Classical Heisenberg spins on the triangular tube, with J₁, J₁′, J₂ and J₄

The infinite triangular tube has sites (0,0,0), (0,1,0), (0,0,1), repeated with period (1,0,0), with metric R² = x² + y² + yz + z². Each site has a classical unit vector S in three dimensions, and H = Σ J Sᵢ·Sⱼ, counting each pair once, with couplings labelled by symmetry class.

class | R² | example | pairs per site
1 | 1 | (0,0,0) to (0,1,0) | 1
1′ | 1 | (0,0,0) to (1,0,0) | 1
2 | 2 | (0,0,0) to (1,1,0) | 2
4 | 5 | (0,0,0) to (2,1,0) | 2

Bound the ground-state energy per site, E₀, for (J₁, J₁′, J₂, J₄) = (4, 3, 1, −1), (12, −5, 7, −4), (−5, −2, −1, 4) and (3, −1, −1, −1).

Upper bounds given as decimals are rounded up. Gaps come from the printed bounds.

The Luttinger–Tisza method relaxes |S| = 1 on every site to ⟨|S|²⟩ = 1 on average. The energy is then a quadratic form in Fourier modes, so E₀ ≥ min λ(k), where λ is the lowest eigenvalue of Λ = ½ Σ J e^(ik·r), summed over the separations r from one sublattice to another. Here k·r = ux, and the sublattices are those of (0,0,0), (0,0,1) and (0,1,0). The nonzero upper entries are
Λ₁₁ = Λ₂₂ = Λ₃₃ = J₁′ cos u
Λ₁₂ = Λ₁₃ = Λ₂₃ = (1/2)J₁ + J₂ cos u + J₄ cos 2u

Symmetric points of the zone, with some exact eigenvalues, are:
k₁ = 0°: (2J₁′ − J₁ − 2J₂ − 2J₄)/2 (×2), J₁ + J₁′ + 2J₂ + 2J₄
k₂ = 180°: (2J₂ − J₁ − 2J₁′ − 2J₄)/2 (×2), J₁ − J₁′ − 2J₂ + 2J₄

For (4, 3, 1, −1), in terms of each class's mean C = ⟨Sᵢ·Sⱼ⟩, the energy per site is E = 4C₁ + 3C₁′ + 2C₂ − 2C₄ ≥ −11. A squared sum of the spins a, b, c, … of a cluster is never negative, and averaging it over the cluster's symmetry images constrains these means. Brackets give the classes of its pairs.
On the 5-site cluster a (0,0,0), b (1,0,0), c (0,1,0), d (1,1,0), e (2,0,1) [ac, bd in class 1; ab, cd in 1′; ad, bc, be, de in 2; ae, ce in 4], L₁ = ⟨|a + b + c + d − e|²⟩ = 5 + 4C₁ + 4C₁′ − 4C₄ ≥ 0.
On the 6-site cluster a (0,0,0), b (1,0,0), c (0,1,0), d (1,1,0), e (0,0,1), f (1,0,1) [ac, ae, bd, bf, ce, df in 1; ab, cd, ef in 1′; ad, af, bc, be, cf, de in 2], ⟨|a + b + c + d + e + f|²⟩ = 6 + 12C₁ + 6C₁′ + 12C₂, so L₂ = 1 + 2C₁ + C₁′ + 2C₂ ≥ 0. So E + 7/2 = (1/2)L₁ + L₂ ≥ 0.
In floating point, λ = 1, −3 at the symmetric points. The least found is −7/2, at k = 120°.
Coplanar spins at azimuth k·r + φ on the site at r (one φ for each sublattice), with k = 120°, φ = (0°, −120°, 120°), all at polar angle 90° (as whenever none is given), have C = (−1/2, −1/2, 1/4, 1/4) and E = −7/2. So E₀ = −7/2. Relative to the size of the upper bound, the gaps were 214% (bonds) and 0 (squares). The lower bound used only ⟨|S|²⟩ = 1, so it holds for every mode. The uniform mode has eigenvalue 7, so at magnetization M, E ≥ −7/2 + (21/2)M², and a field h ≥ 21, which adds −hM, saturates the spins.

For (12, −5, 7, −4), E = 12C₁ − 5C₁′ + 14C₂ − 8C₄ ≥ −39.
On (0,0,0), (0,1,0), (0,0,1) [all pairs in class 1], ⟨|a + b + c|²⟩ = 3 + 6C₁, so L₃ = 1 + 2C₁ ≥ 0.
On a (−1,0,0), b (0,0,0), c (0,1,0), d (1,1,0), e (0,0,1), f (1,0,1) [bc, be, ce, df in 1; ab, cd, ef in 1′; ac, ae, bd, bf, cf, de in 2; ad, af in 4], ⟨|2b + 2d + 2f − 2a − c − e|²⟩ = 18 + 2C₁ − 16C₁′ + 16C₂ − 16C₄, so L₄ = 9 + C₁ − 8C₁′ + 8C₂ − 8C₄ ≥ 0. So E + 29/2 = 3L₂ + (5/2)L₃ + L₄ ≥ 0.
Here λ = −14, −5 at the symmetric points. The least found is −29/2, at k = 41.4°.
Coplanar spins with k = 41.4°, φ = (0°, −120°, 120°) have C = (−1/2, 0.7501111, −0.3750555, −0.0626666) and E ≤ −14.4999. So −29/2 ≤ E₀ ≤ −14.4999. The gaps were 169% (bonds) and 0.00069% (squares, at the level of rounding).

For (−5, −2, −1, 4), E = −5C₁ − 2C₁′ − 2C₂ + 8C₄ ≥ −17.
On the square a (0,0,0), b (1,0,0), c (0,1,0), d (1,1,0) [ac, bd in 1; ab, cd in 1′; ad, bc in 2], ⟨|a − b − c + d|²⟩ = 4 − 4C₁ − 4C₁′ + 4C₂, so L₅ = 1 − C₁ − C₁′ + C₂ ≥ 0.
On the sites of L₄, L₆ = ⟨|4a + b − c + 2d − e + 2f|²⟩ = 27 + 6C₁ − 16C₂ + 32C₄ ≥ 0. So E + 53/4 = 2L₅ + (1/4)L₆ + (9/2)(1 − C₁) ≥ 0.
Here λ = −5/2, −1/2 at the symmetric points. The least found is −53/4, at k = 82.8°.
Coplanar spins with k = 82.8°, φ = (0°, 0°, 0°) have C = (1, 0.12533, 0.12533, −0.96858) and E ≤ −13.2499. So −53/4 ≤ E₀ ≤ −13.2499. The gaps were 28% (bonds) and 0.00075% (squares, at the level of rounding).

For (3, −1, −1, −1), E = 3C₁ − C₁′ − 2C₂ − 2C₄ ≥ −8.
On (0,0,0), (2,1,0), (0,0,1) [ac in 1; ab, bc in 4], L₇ = ⟨|a − b + c|²⟩ = 3 + 2C₁ − 4C₄ ≥ 0.
On the sites of L₂, ⟨|a − b + c − d + e − f|²⟩ = 6 + 12C₁ − 6C₁′ − 12C₂, so L₈ = 1 + 2C₁ − C₁′ − 2C₂ ≥ 0. So E + 5/2 = (1/2)L₇ + L₈ ≥ 0.
Here λ = −2, −1/2 at the symmetric points. The least found is −5/2, at k = 90°.
Coplanar spins with k = 90°, φ = (0°, 120°, −120°) have C = (−1/2, 0, 0, 1/2) and E = −5/2. So E₀ = −5/2. The gaps were 220% (bonds) and 0 (squares).